The transverse-field Ising model on an 8-site fragment of the triangular lattice, at Γ = 1.5

With Pauli matrices on 8 sites, H = C − Γ Σ Xᵢ and C = Σ J ZᵢZⱼ over 11 bonds:
J = 1 on 1–2, 1–6, 2–3, 2–6, 3–4, 3–7, 4–7
J = −1 on 1–5, 4–8, 5–6, 7–8
Bound the lowest energy E₀.

Bounds are rounded outwards (lower ones down, upper ones up), and the values g(b) are rounded down before they are summed. Errors come from the printed bounds.

C is least, −7, in 2 configurations, such as {1,3,5,6} down, which frustrates 1–6, 4–7. So −7 − 8×1.5 = −19 ≤ E₀ ≤ −12, the energy with every X = 1. Give each site half of its bonds' energy, of size at most ½Σ|J|. Xᵢ anticommutes with that, so E₀ ≥ −2×√(1.5² + 1²) − 6×√(1.5² + 1.5²) ≥ −16.334. That ignores frustration. Sharing out only 0.9C, and bounding the rest by C's minimum, E₀ ≥ −0.1×7 − 2×√(1.5² + 0.9²) − 6×√(1.5² + 1.35²) ≥ −16.307.

No off-diagonal element is positive, so E₀ ≥ min Hψ/ψ over configurations, for any ψ > 0 (Barta). Take ψ = r^(C/2) with r = 0.761. If flipping site i raises C by 2bᵢ, then Hψ/ψ = Σ g(bᵢ) with g(b) = −b/2 − 1.5×0.761ᵇ, which is at least −2.162 at b = 3, −1.869 at 2, −1.642 at 1, −1.5 at 0, −1.472 at −1, −1.591 at −2, −1.904 at −3. The worst configuration at each value of C:
C | configurations | down spins of the worst | Hψ/ψ
−7 | 2 | {1,3,5,6} | 2g(3) + 2g(2) + 4g(1) ≥ −14.63
−5 | 18 | {1,3,5} | 2g(3) + g(2) + 3g(1) + g(0) + g(−1) ≥ −14.091
−3 | 56 | {1,3,6} | 2g(3) + g(2) + 2g(1) + 2g(−1) + g(−2) ≥ −14.012
−1 | 72 | {1,5,6} | 2g(2) + 3g(1) + 2g(−1) + g(−3) ≥ −13.512
1 | 44 | {3,5} | g(3) + g(2) + 2g(1) + g(−1) + g(−2) + 2g(−3) ≥ −14.186
3 | 28 | {1,2,3,6} | g(2) + 3g(1) + g(−2) + 3g(−3) ≥ −14.098
5 | 24 | {1,2,3,4,6} | g(3) + g(0) + 2g(−1) + g(−2) + 3g(−3) ≥ −13.909
7 | 8 | {5} | g(2) + 2g(−1) + g(−2) + 4g(−3) ≥ −14.02
9 | 2 | {3,4,5,7} | 2g(−1) + 2g(−2) + 4g(−3) ≥ −13.742
11 | 2 | {1,2,3,4,6,7} | 2g(−2) + 6g(−3) ≥ −14.606
So Barta's bound is E₀ ≥ −14.63.

The eigenvector certifies −13.42761 ≤ E₀ ≤ −13.42760. It has mean X ≈ 0.90, and weight ≈ 0.073 on the 2 minima of C. Optimized Barta and Rayleigh bounds, with sizes counted after symmetry, and errors from that upper end relative to the 1.4276 that it gains below −12:
  log ψ ∝ C (1 parameter): −14.623 (84%) and −13.375 (3.7%)
  a weight per bond (4 parameters): −13.999 (40%) and −13.394 (2.4%)
  + ZᵢZⱼ at distance 2 (6 parameters): −13.595 (12%) and −13.4241 (0.25%)
  + all ZᵢZⱼ (10 parameters): −13.499 (5.0%) and −13.42698 (0.043%)
  + any function of each bᵢ (12 parameters): −13.468 (2.8%) and −13.42740 (0.014%)
Minimizing ⟨H⟩ subject only to ⟨O†O⟩ ≥ 0 needs no enumeration. It gives −13.530 (7.2%; 33 moments) with O spanned by 1 and single Paulis, −13.530 (7.2%; 59 moments) with bond ZZ too and −13.4287 (0.077%; 255 moments, 0.2 s) with all bond strings.

The two simple lower bounds at other fields, each retuned, with wC shared out among the sites and the rest bounded by C's minimum:
Γ | w | anticommutation ≥ | r | Barta ≥ | E₀ ≤
0.25 | 0.15 | −8.56 | 0.453 | −7.61 | −7.17
1 | 0.6 | −13.21 | 0.691 | −11.38 | −10.04
3 | 1 | −26.45 | 0.859 | −25.54 | −24.78
10 | 1 | −80.78 | 0.9524 | −80.52 | −80.26